Choosing moments to bound the energy of a C₁₀H₁₀ cation with one square in the extended Hubbard model

The neutral parent is C₁₀H₁₀, with the SMILES C=CC(=C)C(=C)C1=CC=C1. Its 10 carbons, numbered in that order, have one π orbital each, and the 10 bonds are 1–2–3–4, 5–6, 7–8–9–10, 3–5, 5–7 and 7–10. The Hamiltonian is H = −t Σ hᵢⱼ + U Σ nᵢ↑nᵢ↓ + V Σ (nᵢ − 1)(nⱼ − 1), where hᵢⱼ = Σσ (c†ᵢσ cⱼσ + h.c.) hops along a bond. Here t = 1, U = 6 and V = 1.5 on the bonds, so energies are in units of t.

E₀ is the lowest energy of this finite lattice model with nine π electrons. Which of 11 families of constraints raise a lower bound on it most cheaply?

Bounds are rounded outwards (lower ones down, upper ones up), and in the table of candidates, shares between 1.5% and 2% are rounded down. Unless stated otherwise, gaps and percentages come from the printed numbers.

The Hückel levels are ±2.299, ±1.806, ±1.071, ±0.550 and 0 (twice), so nine free electrons leave an open shell, with one in the two orbitals at 0, at a total of −11.45. With the interaction, the best determinant found gives E₀ ≤ −5.107, and a Lanczos vector of spin 1/2 over 52,920 determinants gives E₀ ≤ −6.218. Their difference, 1.111, serves as the correlation energy.

A ground state chosen with total Sᶻ = ½ makes the matrix ⟨A†B⟩ positive semidefinite for A, B in any list of operators, and has ⟨A†(Σnᵢ − 9)⟩ = ⟨A†(Sᶻ − ½)⟩ = 0, so the least ⟨H⟩ under these conditions is a lower bound. The first list has 1, cᵢσ, nᵢ, nᵢ↑nᵢ↓, cᵢ↑cᵢ↓, the spins Sᵢ and their adjoints. Averaging over the symmetry (8↔10) leaves 505 unknown moments, and the bound is −12.562. No state has the optimal moments found. They make atom 1 empty, single and double with probabilities p₀ = 0.011, p₁ = 0.989 and p₂ = 0.000, for which Cauchy–Schwarz limits |⟨h₁₂⟩| to √(8p₁)(√p₀ + √p₂) = 0.30, yet they have 1.78.

At atom 3 the equations of motion are
  [c₃↑, H] = −c₂↑ − c₄↑ − c₅↑ + 6n₃↓c₃↑ + φc₃↑,
  [n₃↓c₃↑, H] = 6n₃↓c₃↑ + φn₃↓c₃↑ − (n₃↓c₂↑ − S⁻₃c₂↓ + c†₂↓c₃↑c₃↓) − (n₃↓c₄↑ − S⁻₃c₄↓ + c†₄↓c₃↑c₃↓) − (n₃↓c₅↑ − S⁻₃c₅↓ + c†₅↓c₃↑c₃↓),
where φ = 1.5(n₂ − 1) + 1.5(n₄ − 1) + 1.5(n₅ − 1) is the potential of the other atoms.
They suggest some of these 11 candidates, each taken together with adjoints, spin-rotated images and i ↔ j:
- Hubbard operators: nᵢ↓cᵢ↑ on the 10 atoms
- hops: Σσ c†ᵢσ cⱼσ on the 10 bonds
- singlet pairs: cᵢ↑cⱼ↓ − cᵢ↓cⱼ↑ on the 10 bonds
- spin-dressed electrons: Sᶻᵢcⱼ↑ + S⁻ᵢcⱼ↓ on the 10 bonds
- charge-dressed electrons: nᵢcⱼ↑ on the 10 bonds
- pair-dressed holes: c†ⱼ↓cᵢ↑cᵢ↓ on the 10 bonds
- exchange operators: Sᵢ·Sⱼ on the 10 bonds
- spin twists: Sᵢ×Sⱼ on the 10 bonds
- distant charge dressings: nᵢcₖ↑ on the 11 pairs i, k two bonds apart
- two-site density matrices: ρ ⪰ 0 on the 10 bonds
- three-site density matrices: ρ ⪰ 0 on the 13 connected triples

Each round tries every candidate left. The table gives the share of the remaining gap that it closes, and in brackets the moments that it adds. Of those that close at least 2% and a third of the round's largest share, the best per added moment is kept. A row ends when its family is kept, and too large means over 3500 moments. We stop after six rounds. Figures for sets whose bounds aren't printed use unrounded values.

candidate | round 1 | round 2 | round 3 | round 4 | round 5 | round 6
Hubbard operators | 46% (220) | 41% (172)
hops | 42% (268) | 24% (236) | 12% (236) | 0.3% (216) | 5% (154) | 3% (154)
singlet pairs | 25% (105) | 9% (89) | 0% (89) | 0% (89) | 3% (58)
spin-dressed electrons | <0.1% (535) | 20% (487) | 22% (719) | 34% (1076) | too large | too large
charge-dressed electrons | 40% (506) | 10% (458) | 36% (690)
pair-dressed holes | 29% (470) | 12% (438) | 2% (670) | 12% (1002) | too large | too large
exchange operators | 0% (205) | 0% (205) | 0% (205) | 0% (205) | 1.6% (134) | 3% (134)
spin twists | 0% (131) | 4% (131) | 0% (131) | 0% (131) | <0.1% (78) | 0.1% (78)
distant charge dressings | 7% (633) | 1% (633) | 28% (817) | 21% (1165) | too large | too large
two-site density matrices | 43% (48)
three-site density matrices | 70% (1783) | 46% (1735) | 50% (1677) | 46% (1451)

round | added | moments | largest block | seconds for the kept set | E₀ ≥ | gap/correlation energy
1 | two-site density matrices | 553 | 26 | 0.5 | −9.811 | 323%
2 | Hubbard operators | 725 | 26 | 0.9 | −8.326 | 190%
3 | charge-dressed electrons | 1415 | 34 | 2.0 | −7.569 | 122%
4 | three-site density matrices | 2866 | 34 | 15 | −6.942 | 65%
5 | singlet pairs | 2924 | 34 | 16 | −6.923 | 63%
6 | exchange operators | 3058 | 34 | 21 | −6.900 | 61%

The spin-dressed electrons work together with the two-site density matrices: they raise the bound by under 0.001 in round 1, but by 0.731 in round 2. Once the two-site density matrices are in, the gain from charge-dressed electrons falls from 2.516 to 0.369. Leaving one family out of the final set multiplies its gap by 1.00 (two-site density matrices), 2.1 (Hubbard operators), 1.47 (charge-dressed electrons), 1.98 (three-site density matrices), 1.04 (singlet pairs) and 1.03 (exchange operators).

Here are some uncertified moments of the optima found, beside the symmetry-averaged trial state's. Spin correlations are left out where the energy needn't fix them yet.

moment | round 1 | round 2 | round 6 | trial state
⟨n₁⟩ | 0.831 | 0.877 | 0.928 | 0.963
⟨n₂⟩ | 0.904 | 0.915 | 0.933 | 0.974
⟨n₃⟩ | 0.999 | 0.974 | 0.893 | 0.910
⟨n₄⟩ | 0.858 | 0.814 | 0.898 | 0.908
⟨n₅⟩ | 1.001 | 0.959 | 0.871 | 0.828
⟨n₆⟩ | 0.864 | 0.823 | 0.915 | 0.833
⟨n₇⟩ | 0.937 | 0.952 | 0.875 | 0.787
⟨n₁↑n₁↓⟩ | 0.027 | 0.040 | 0.046 | 0.054
⟨n₂↑n₂↓⟩ | 0.061 | 0.104 | 0.085 | 0.083
⟨n₃↑n₃↓⟩ | 0.088 | 0.163 | 0.099 | 0.097
⟨n₄↑n₄↓⟩ | 0.011 | 0.027 | 0.032 | 0.037
⟨n₅↑n₅↓⟩ | 0.089 | 0.158 | 0.098 | 0.093
⟨n₆↑n₆↓⟩ | 0.013 | 0.026 | 0.026 | 0.020
⟨n₇↑n₇↓⟩ | 0.030 | 0.128 | 0.085 | 0.063
⟨h₁₂⟩ | 1.200 | 1.280 | 1.213 | 1.262
⟨h₂₃⟩ | 1.349 | 1.026 | 0.856 | 0.644
⟨h₃₄⟩ | 1.132 | 1.189 | 1.081 | 1.123
⟨h₃₅⟩ | 0.896 | 0.848 | 0.869 | 0.758
⟨h₅₆⟩ | 1.154 | 1.187 | 0.999 | 1.030
⟨h₅₇⟩ | 1.179 | 1.020 | 0.959 | 0.865
⟨h₇₈⟩ | 0.919 | 0.878 | 0.836 | 0.746
⟨S₁·S₂⟩ | – | – | −0.478 | −0.558
⟨S₂·S₃⟩ | – | – | −0.179 | −0.128
⟨S₃·S₄⟩ | – | – | −0.373 | −0.403
⟨S₃·S₅⟩ | – | – | −0.141 | −0.103
⟨S₅·S₆⟩ | – | – | −0.354 | −0.268
⟨S₅·S₇⟩ | – | – | −0.173 | −0.111

With the multipliers checked in interval arithmetic, the families kept give −6.900 ≤ E₀ ≤ −6.218. For other values of V, here is the bracket with the first list and Hubbard operators, and the share of it that one more family closes. Families that would need 1800 moments or more in the original model are left out.

V | 0 | 0.75 | 3 | 6
E₀ ≤ | −5.380 | −5.742 | −8.809 | −31.484
E₀ ≥ | −6.893 | −8.133 | −14.950 | −36.714
hops | 0% | 18% | 38% | 46%
singlet pairs | 0% | 0.2% | 0.1% | 2%
spin-dressed electrons | 53% | 29% | 4% | 5%
charge-dressed electrons | 18% | 44% | 67% | 86%
pair-dressed holes | 5% | 3% | 2% | 6%
exchange operators | 0% | 0% | 0% | 0%
spin twists | 0% | 0% | 0% | 0%
distant charge dressings | 11% | 36% | 66% | 64%
two-site density matrices | 21% | 42% | 29% | 47%